The magnetization curve of a spin-½ Heisenberg strip with four sites and two triangles per cell

Each cell n ∈ ℤ has spins aₙ, bₙ, cₙ and dₙ of length ½ (ħ = 1), and

H = H₀ − h Sᶻ_total, with H₀ = Σₙ [aₙ·bₙ + aₙ·cₙ + 0.75 aₙ·aₙ₊₁ + bₙ·cₙ + bₙ·dₙ + cₙ·dₙ].

Bound M, the ground state's Sᶻ per cell, for h ≥ 0.

Bounds on energies, M and h are rounded outwards (lower ones down, upper ones up). Widths come from the printed bounds.

Let e(h) be the ground-state energy per cell. At h = 0.5, the translates of

K = a₁·b₁ + a₁·c₁ + 0.75 a₁·a₂ + b₁·c₁ + b₁·d₁ + c₁·d₁ − 0.6 aᶻ₁ + 0.1 aᶻ₂ − 0.5 bᶻ₁ − 0.5 cᶻ₁ − 0.5 dᶻ₁

add up to H. The lowest sectors of K begin at −0.249 for total Sᶻ = −3/2 (5 states), −1.899 for −½ (10), −1.890 for ½ (10) and −1.190 for 3/2 (5). So e(0.5) ≥ −1.899.

Below, L ≤ e comes in the same way from clusters of up to ten spins, with the best added operator that cancels between translates. These are separate certificates, which are not printed, and L(0.5) = −1.8051 improves on the bound from K. A matrix-product state with ⟨H₀⟩ ≤ ε and magnetization m (both rounded safely) gives e ≤ U = ε − hm, rounded up. Reversing all spins shows that M ≥ 0 for h > 0. A ground state at h is a trial state at h′, so (h′ − h)M ≤ U(h) − L(h′), and the best h′ on each side gives the last column. A cluster certificate proves M = 2 for h > 2.823.

h | ε | m | U | L | proved M
0 | −1.7972 | 0 | −1.7972 | −1.8043 | within ±0.016
0.25 | −1.7972 | 0 | −1.7972 | −1.8044 | 0 to 0.032
0.5 | −1.7972 | 0 | −1.7972 | −1.8051 | 0 to 0.12
0.75 | −1.6553 | 0.2013 | −1.8062 | −1.825 | 0.004 to 0.50
1 | −1.409 | 0.4865 | −1.8955 | −1.93 | 0.28 to 0.71
1.25 | −1.0959 | 0.7623 | −2.0487 | −2.071 | 0.47 to 0.99
1.5 | −0.7836 | 1 | −2.2836 | −2.296 | 0.85 to 1.06
1.75 | −0.7836 | 1 | −2.5336 | −2.547 | 0.95 to 1.35
2 | −0.024 | 1.4082 | −2.8404 | −2.87 | 1.17 to 1.67
2.25 | 0.3445 | 1.5828 | −3.2168 | −3.266 | 1.38 to 1.75
2.5 | 0.6225 | 1.7 | −3.6275 | −3.677 | 1.51 to 1.85
2.75 | 1.0301 | 1.8544 | −4.0695 | −4.089 | 1.60 to 1.98
3 | 1.4375 | 2 | −4.5625 | −4.5625 | 2

The trial energy −1.7972 exceeds L(0.5) by at most 0.0079, so M ≤ 0.0079/(0.5 − h) below 0.5. For 0 < h ≤ 0.375, this keeps M within 0 to 0.064. The trial state at h = 0 has, averaged over n, ⟨aₙ·bₙ⟩ = −0.475, ⟨aₙ·cₙ⟩ = −0.475, ⟨aₙ·aₙ₊₁⟩ = −0.131, ⟨bₙ·cₙ⟩ = 0.250, ⟨bₙ·dₙ⟩ = −0.499 and ⟨cₙ·dₙ⟩ = −0.499.

The trial states stay at m ≈ 1 (1/2 of saturation) from h = 1.5 to 1.75, but with U − L up to 0.0134 there, M is held only loosely. The trial state at h = 1.5 has, averaged over n, ⟨aᶻₙ⟩ = 0.131, ⟨bᶻₙ⟩ = 0.289, ⟨cᶻₙ⟩ = 0.289, ⟨dᶻₙ⟩ = 0.292, ⟨aₙ·bₙ⟩ = −0.291, ⟨aₙ·cₙ⟩ = −0.291, ⟨aₙ·aₙ₊₁⟩ = −0.164, ⟨bₙ·cₙ⟩ = 0.250, ⟨bₙ·dₙ⟩ = −0.164 and ⟨cₙ·dₙ⟩ = −0.164.

At h = 0.25, the rows 0 and 0.5 give (−1.8043 + 1.7972)/0.25 ≤ M ≤ (−1.7972 + 1.8051)/0.25. That interval depends on the cluster (a run of sites in the order a₁, b₁, c₁, d₁, a₂, …) as follows. The row a₁…a₂ beats the −1.899 of K on the same cluster, because K has only simple weights and no other added operator.

best of up to three clusters of each length, by the sum of both L | L(0) | L(0.5) | M(0.25) | width, as a part of saturation | time
a₁…a₂ | −1.861 | −1.893 | 0 to 0.39 | 20% | 0.09 s
d₁…a₃ | −1.856 | −1.883 | 0 to 0.35 | 18% | 0.1 s
a₁…c₂ | −1.856 | −1.86 | 0 to 0.26 | 13% | 0.2 s
a₁…d₂ | −1.856 | −1.856 | 0 to 0.24 | 12% | 0.4 s
a₁…a₃ | −1.8059 | −1.8064 | 0 to 0.037 | 1.9% | 2 s
first table (up to 10 spins) | −1.8043 | −1.8051 | 0 to 0.032 | 1.6% | 9 s

The rounded table can't prove an exactly flat plateau, but it limits how wide one can be. A state of magnetization M has ⟨H₀⟩ ≥ L + hM for every row of the first table. To be a ground state it must lie at or below every trial energy, which is possible only between the fields listed here for chosen values of M.

M | ⟨H₀⟩ ≥ | lowest h | highest h
0 | −1.8043 | 0 | (−1.6553 + 1.8043)/0.2013 ≤ 0.75
1 | −0.796 | (−0.796 + 1.0959)/(1 − 0.7623) ≥ 1.26 | (−0.024 + 0.796)/(1.4082 − 1) ≤ 1.90